Quantum Max Cut on a ring of 7 with a dangling site on each vertex, with weights

On 14 qubits, hᵢⱼ = (1 − SWAPᵢⱼ)/2 projects on a singlet. Bound the top eigenvalue λ of Σ w hᵢⱼ over the 14 edges:
w = 2 on 1–8, 2–9, 3–10, 4–11, 5–12, 6–13, 7–14
w = 1 on 1–2, 1–7, 2–3, 3–4, 4–5, 5–6, 6–7

Bounds are rounded outwards (lower ones down, upper ones up). Percentages come from the printed bounds, and the share of λ that the matching achieves is rounded down.

Any state's score bounds λ from below. A maximum cut, {1,3,5,9,11,13,14} | {2,4,6,7,8,10,12}, misses 6–7, and scores 20/2 as a product state. Singlets on the matching 1–8, 2–9, 3–10, 4–11, 5–12, 6–13, 7–14 leave 1/4 on the other edges, and score 14 + 7/4 = 15.75.

From above, a star of d edges has Σh ≤ (d+1)/2, so the positive parts of 2⟨h⟩ − 1 form a fractional matching. Its dual, yᵢ + yⱼ ≥ w with y = 2 on {1…7} (0 elsewhere), gives λ ≤ (21 + 14)/2 = 17.5.

Squares of Hermitian operators are nonnegative, and expand by h² = h and {hᵢⱼ, hᵢₖ} = (hᵢⱼ + hᵢₖ − hⱼₖ)/2. Images are under the 14 symmetries generated by (2 7)(3 6)(4 5)(9 14)(10 13)(11 12) and (1 2 3 4 5 6 7)(8 9 10 11 12 13 14).
  (6 − (h₁,₂ + h₁,₇) − 5h₁,₈)² = 36 − 8(h₁,₂ + h₁,₇) − 30h₁,₈ − 0.5h₂,₇ − 2.5(h₂,₈ + h₇,₈), weight 1, 7 images
The weighted sum is ≥ 0, with constant 7×36 = 252. Dropping non-edges, each coefficient of −h should reach 16w:
  7 edges like 1–2: 2×8 = 16
  7 edges like 1–8: 30, short by 2 each
Since h ≤ 1, λ ≤ (252 + 14)/16 = 16.625.

Diagonalization certifies 16.11500 ≤ λ ≤ 16.11501. Measured from the lower end, the stars are 8.6% off and these squares 3.2%. At level k of a hierarchy, a semidefinite program finds the best sum of squares of degree-k polynomials in Paulis or swaps:
  Pauli level 1 (10 moments): λ ≤ 20.4801, 27% off
  swap level 1 (250 moments, 0.1 s): λ ≤ 16.1195, 0.028% off
  Pauli level 2 (250 moments, 0.3 s): λ ≤ 16.1168, 0.011% off
  swap level 1 plus products of two edges (553 moments, 0.6 s): λ ≤ 16.11505, <0.001% off

Total spin 7 scores 0. For each lower total spin S, the top eigenvalue, and its bound from swap level 1 with ⟨hS²⟩ = S(S+1)⟨h⟩ imposed:
  S = 6, irrep [13,1], dimension 14 − 1 = 13: 3.330; bound 3.523
  S = 5, irrep [12,2], dimension 91 − 14 = 77: 6.465; bound 6.983
  S = 4, irrep [11,3], dimension 364 − 91 = 273: 9.169; bound 10.043
  S = 3, irrep [10,4], dimension 1001 − 364 = 637: 11.314; bound 12.489
  S = 2, irrep [9,5], dimension 2002 − 1001 = 1001: 13.087; bound 14.323
  S = 1, irrep [8,6], dimension 3003 − 2002 = 1001: 14.654; bound 15.560
  S = 0, irrep [7,7], dimension 3432 − 3003 = 429: 16.115; bound 16.120
Only S = 0 has a bound reaching λ.

By the printed squares alone, the matching achieves 15.75/16.625 ≥ 94.7% of λ.